A sum of squares for a multi-spin Ising model in a transverse field on a cube

Each site has a spin ½ with Pauli matrices X, Y, Z, and a string is a product of these. Enclose the lowest eigenvalue E₀ of
  H = 2Z₁Z₂Z₃Z₄ + 2Z₁Z₂Z₅Z₆ + 2Z₁Z₄Z₅Z₈ + 2Z₂Z₃Z₆Z₇ + 2Z₃Z₄Z₇Z₈ + 2Z₅Z₆Z₇Z₈ − 2X₁ − X₂ − 2X₃ − 2X₄ − 2X₅ − X₆ − 2X₇ − 2X₈

Bounds are rounded outwards (lower ones down, upper ones up). Unless stated otherwise, percentages come from the rounded numbers as printed.

Giving each term its own lowest eigenvalue, E₀ ≥ −26. The aim is to write the energy as a constant plus squares A†A, whose means cannot be negative. H is unchanged by the site permutations (1 3)(5 7) and (1 5)(2 6)(3 7)(4 8). Average the ground state over the group that these generate, and write ≃ between operators that then have equal means. Then H ≃ 4Z₁Z₂Z₃Z₄ + 4Z₁Z₂Z₅Z₆ + 4Z₁Z₄Z₅Z₈ − 8X₁ − 2X₂ − 4X₄. In A†A, two strings with real coefficients leave a cross term only if they commute, and a relative factor i reverses that. Take
  A₁ = 5 + 2Z₁Z₂Z₅Z₆ + Z₅Z₆Z₇Z₈ − 3X₅ − X₆ − Z₃Z₄Z₅Z₆
    A₁² = 41 + 20Z₁Z₂Z₅Z₆ + 10Z₅Z₆Z₇Z₈ − 30X₅ − 10X₆ − 10Z₃Z₄Z₅Z₆ + 4Z₁Z₂Z₇Z₈ − 4Z₁Z₂Z₃Z₄ − 2Z₃Z₄Z₇Z₈ + 6X₅X₆ ≃ 41 + 20Z₁Z₂Z₅Z₆ + 6Z₁Z₂Z₃Z₄ − 30X₁ − 10X₂ − 6Z₁Z₂Z₇Z₈ − 2Z₁Z₄Z₅Z₈ + 6X₁X₂
  A₂ = 7 + 3Z₃Z₄Z₇Z₈ + 3Z₅Z₆Z₇Z₈ − 2X₇ − 4X₈ − iZ₁Z₂Y₃Z₄ + iZ₁Z₄Y₅Z₈
    A₂†A₂ = 89 + 42Z₃Z₄Z₇Z₈ + 42Z₅Z₆Z₇Z₈ − 28X₇ − 56X₈ + 18Z₃Z₄Z₅Z₆ − 6Z₁Z₂X₃Z₇Z₈ + 6Z₁Z₄X₅Z₆Z₇ + 16X₇X₈ − 8Z₁Z₄Y₅Y₈ − 2Z₂Y₃Y₅Z₈ ≃ 89 + 42Z₁Z₄Z₅Z₈ + 42Z₁Z₂Z₃Z₄ − 28X₁ − 56X₄ + 18Z₁Z₂Z₇Z₈ + 16X₁X₄ − 8Y₁Y₄Z₅Z₈ − 2Y₁Z₂Y₇Z₈
  A₃ = 3X₅ − 2X₆ − 3iZ₁Z₄Y₅Z₈ + iZ₁Z₄Z₅Y₈
    A₃†A₃ = 23 − 12X₅X₆ + 18Z₁Z₄Z₅Z₈ + 6Z₁Z₄Y₅Y₈ − 6X₅X₈ ≃ 23 − 12X₁X₂ + 18Z₁Z₄Z₅Z₈ + 6Y₁Y₄Z₅Z₈ − 6X₁X₄
Let W = 9A₁² + 3A₂†A₂ + 4A₃†A₃, and compare it with the energy term by term:
operator | coefficient in W | in 45H
Z₁Z₂Z₃Z₄ | 9·6 + 3·42 = 180 | 180
Z₁Z₂Z₅Z₆ | 9·20 = 180 | 180
Z₁Z₄Z₅Z₈ | 9·(−2) + 3·42 + 4·18 = 180 | 180
X₁ | 9·(−30) + 3·(−28) = −354 | −360
X₂ | 9·(−10) = −90 | −90
X₄ | 3·(−56) = −168 | −180
Z₁Z₂Z₇Z₈ | 9·(−6) + 3·18 = 0 | 0
X₁X₂ | 9·6 + 4·(−12) = 6 | 0
X₁X₄ | 3·16 + 4·(−6) = 24 | 0
Y₁Y₄Z₅Z₈ | 3·(−8) + 4·6 = 0 | 0
Y₁Z₂Y₇Z₈ | 3·(−2) = −6 | 0
1 | 9·41 + 3·89 + 4·23 = 728 | 0
So 45H ≃ W − 728 − 6X₁ − 12X₄ − 6X₁X₂ − 24X₁X₄ + 6Y₁Z₂Y₇Z₈. As ⟨W⟩ ≥ 0 and no string's mean exceeds 1 in size, E₀ ≥ (−728 − 6 − 12 − 6 − 24 − 6)/45 = −782/45 ≥ −17.3778.

For an upper bound, start from the state with X₁ = X₂ = X₃ = X₄ = X₅ = X₆ = X₇ = X₈ = 1. With c = cos θ and s = sin θ, U = exp(iθG/2) has U†PU = cP + i·sPG if P anticommutes with G. Apply U in turn for
  G = Z₁Z₂Y₅Z₆, c₁ = 24/25, s₁ = −7/25
  G = Z₂Z₃Z₆Y₇, c₂ = 24/25, s₂ = −7/25
  G = Z₃Y₄Z₇Z₈, c₃ = 24/25, s₃ = −7/25
  G = Y₁Z₂Z₃Z₄, c₄ = 24/25, s₄ = −7/25
Only products of the fixed strings have nonzero means in the starting state, so ⟨Z₁Z₂Z₃Z₄⟩ = c₁s₄ = −168/625, ⟨Z₁Z₂Z₅Z₆⟩ = s₁c₄ = −168/625, ⟨Z₁Z₄Z₅Z₈⟩ = s₁s₂s₃c₄ = −8232/390625, ⟨Z₂Z₃Z₆Z₇⟩ = s₂ = −7/25, ⟨Z₃Z₄Z₇Z₈⟩ = s₃ = −7/25, ⟨Z₅Z₆Z₇Z₈⟩ = 0, ⟨X₁⟩ = c₁c₄ = 576/625, ⟨X₂⟩ = c₁c₂c₄ = 13824/15625, ⟨X₃⟩ = c₂c₃c₄ = 13824/15625, ⟨X₄⟩ = c₃c₄ = 576/625, ⟨X₅⟩ = c₁ = 24/25, ⟨X₆⟩ = c₁c₂ = 576/625, ⟨X₇⟩ = c₂c₃ = 576/625, ⟨X₈⟩ = c₃ = 24/25. This gives ⟨H⟩ = 2·(−168/625) + 2·(−168/625) + 2·(−8232/390625) + 2·(−7/25) + 2·(−7/25) − 2·(576/625) − 13824/15625 − 2·(13824/15625) − 2·(576/625) − 2·(24/25) − 576/625 − 2·(576/625) − 2·(24/25) ≤ −15.1827.

Hence −17.3778 ≤ E₀ ≤ −15.1827, a gap of 14% of the trial energy's depth below the spectrum's mean (at 0). Numerically (uncertified) E₀ ≈ −16.2857, so the upper bound has 50% of the slack. Of the unrounded lower bound's slack in the ground state, in shares rounded to add up, the squares in turn hold 25%, 22%, 20%, and the leftover terms 33%.